Ground-state bootstrap of a ring of quartic oscillators with one diagonal

On the whole of ℝ⁴, with ħ = 1, H = ½(p_x² + p_y² + p_z² + p_w²) + V and
  V = (x² + y² + z² + w²) + 0.1(x⁴ + y⁴ + z⁴ + w⁴) + 0.5(x − y)² + 3[(x − w)² + (x − z)² + (y − z)² + (z − w)²].
Bound the ground energy E₀ on both sides.

Bounds, including derived ones, are rounded outwards (lower ones down, upper ones up). Widths and growth factors come from the printed numbers, and keep two significant digits.

Expanded, V = 0.1x⁴ + 0.1y⁴ + 0.1z⁴ + 0.1w⁴ + 7.5x² − xy − 6xz − 6xw + 4.5y² − 6yz + 10z² − 6zw + 7w². The ground state is invariant under (x, y, z, w) → (−x, −y, −z, −w). The partial derivatives of V are
  V_x = 0.4x³ + 15x − y − 6z − 6w
  V_y = 0.4y³ − x + 9y − 6z
  V_z = 0.4z³ − 6x − 6y + 20z − 6w
  V_w = 0.4w³ − 6x − 6z + 14w
Stationarity, ⟨[H, O]⟩ = 0, gives
  O = xp_x: ⟨p_x²⟩ = 0.4⟨x⁴⟩ + 15⟨x²⟩ − ⟨xy⟩ − 6⟨xz⟩ − 6⟨xw⟩
  O = yp_y: ⟨p_y²⟩ = 0.4⟨y⁴⟩ − ⟨xy⟩ + 9⟨y²⟩ − 6⟨yz⟩
  O = zp_z: ⟨p_z²⟩ = 0.4⟨z⁴⟩ − 6⟨xz⟩ − 6⟨yz⟩ + 20⟨z²⟩ − 6⟨zw⟩
  O = wp_w: ⟨p_w²⟩ = 0.4⟨w⁴⟩ − 6⟨xw⟩ − 6⟨zw⟩ + 14⟨w²⟩
  O = xp_y − yp_x: −0.4⟨x³y⟩ + 0.4⟨xy³⟩ − ⟨x²⟩ − 6⟨xy⟩ − 6⟨xz⟩ + ⟨y²⟩ + 6⟨yz⟩ + 6⟨yw⟩ = 0
  O = xp_z − zp_x: −0.4⟨x³z⟩ + 0.4⟨xz³⟩ − 6⟨x²⟩ − 6⟨xy⟩ + 5⟨xz⟩ − 6⟨xw⟩ + ⟨yz⟩ + 6⟨z²⟩ + 6⟨zw⟩ = 0
So E₀ = ⟨ε⟩, with ε = 0.3x⁴ + 0.3y⁴ + 0.3z⁴ + 0.3w⁴ + 15x² − 2xy − 12xz − 12xw + 9y² − 12yz + 20z² − 12zw + 14w².

Every state has ⟨O†O⟩ ≥ 0, and the ground state also has ⟨O†[H, O]⟩ ≥ 0, as O cannot lower its energy. For O = ∂_x + W, with a polynomial W, these are ⟨P⟩ ≥ 0 and ⟨N⟩ ≥ 0, where
  P = xV_x + W² − W_x, N = ½V_xx − 2WV_x + 0.5|∇W|², and likewise in the other variables.

From below:
  O = ∂_x + 3.6x − 0.31y − 0.92z − 0.97w: P₁ = 0.4x⁴ + 27.96x² − 3.232xy − 12.624xz − 12.984xw + 0.0961y² + 0.5704yz + 0.6014yw + 0.8464z² + 1.7848zw + 0.9409w² − 3.6
  O = ∂_y − 0.31x + 2.8y − 0.92z − 0.18w: P₂ = 0.4y⁴ + 0.0961x² − 2.736xy + 0.5704xz + 0.1116xw + 16.84y² − 11.152yz − 1.008yw + 0.8464z² + 0.3312zw + 0.0324w² − 2.8
  O = ∂_z − 0.92x − 0.92y + 4.2z − 0.92w: P₃ = 0.4z⁴ + 0.8464x² + 1.6928xy − 13.728xz + 1.6928xw + 0.8464y² − 13.728yz + 1.6928yw + 37.64z² − 13.728zw + 0.8464w² − 4.2
  O = ∂_w − 0.97x − 0.18y − 0.92z + 3.5w: P₄ = 0.4w⁴ + 0.9409x² + 0.3492xy + 1.7848xz − 12.79xw + 0.0324y² + 0.3312yz − 1.26yw + 0.8464z² − 12.44zw + 26.25w² − 3.5
  ε − 0.503P₁ − 0.506P₂ − 0.497P₃ − 0.499P₄ = 0.0988x⁴ + 0.0976y⁴ + 0.1012z⁴ + 0.1004w⁴ − 0.0026765x² − 0.0054604xy − 0.0065496xz + 0.0153708xw − 0.0062067y² + 0.013548yz − 0.0050378yw + 0.0165488z² − 0.0349656zw − 0.0090779w² + 7.0615
This is 7.055 plus a sum of squares, whose exact Gram blocks have sizes 11 and 1.
Hence E₀ ≥ 7.055.

Give weight 1 to x, y, z and w and weight 2 to each momentum. Both conditions, for all O up to a total weight, and stationarity, for products of two such O, form a semidefinite program in the moments. Its least and greatest ⟨H⟩ bound E₀, and its duals are checked exactly. The width between the bounds is relative to the zero-point energy, E₀ − min V ≈ 7.10.

constraints | free moments | lower | upper | width | seconds
⟨V⟩ with position moments only | 45 | 0 | none | — | 0.05
weight 2, without ⟨O†[H, O]⟩ ≥ 0 | 39 | 7.072 | none | — | 0.08
weight 2 (19 operators) | 39 | 7.072 | 7.126 | 0.0076 | 0.1
weight 3 (55 operators) | 143 | 7.0982387 | 7.09838 | 2.0×10⁻⁵ | 4

Trial states give E₀ ≤ 7.566 (Hartree product) and E₀ ≤ 7.0982406 (15 oscillator states a variable). The bootstrap's upper bound passes the first at weight 2.

With constraints left out at weight 3, each bound's distance from the opposite end of the best interval, [7.0982387, 7.0982406], grows by the factor in brackets:

restriction | lower | upper
no O above weight 2 mixes three variables | 7.0982383 (×1.2) | 7.09838 (×1.0)
⟨O†O⟩ only to weight 2 | 7.073 (×13000) | 7.126 (×200)
no O of weight 3 acts on x | 7.0962 (×1100) | 7.09917 (×6.6)
no O of weight 3 acts on y | 7.0913 (×3700) | 7.1011 (×20)
no O of weight 3 acts on w | 7.0959 (×1200) | 7.0993 (×7.5)

The same constraints bound other means. The further columns are uncertified.

mean of | certified at weight 3 | a loose optimum at weight 2, without ⟨O†[H, O]⟩ ≥ 0 | Hartree product state
x² | [0.17175, 0.17180] | 0.17 | 0.13
y² | [0.19895, 0.19900] | 0.20 | 0.16
z² | [0.15743, 0.15747] | 0.16 | 0.11
w² | [0.17633, 0.17637] | 0.18 | 0.13
xy | [0.04088, 0.04092] | 0.043 | 0 within 10⁻⁴
zw | [0.05971, 0.05975] | 0.062 | 0 within 10⁻⁴
yw | [0.03628, 0.03632] | 0.039 | 0 within 10⁻⁴
x⁴ | [0.08810, 0.08853] | 0.031 | 0.049
p_x² | [1.82823, 1.82830] | 1.82 | 1.95

The covariance of x and y is in [0.04088, 0.04092], so they are correlated. The variance of w is at least 0.176, so the dipole sum rule makes its polarizability at least 4 × 0.176² ≥ 0.123. The harmonic approximation min V + ½Σω, with min V ≈ 0 and ω ≈ 1.414, 3.071, 4.535, 5.099, gives 7.0595, which is provably too low.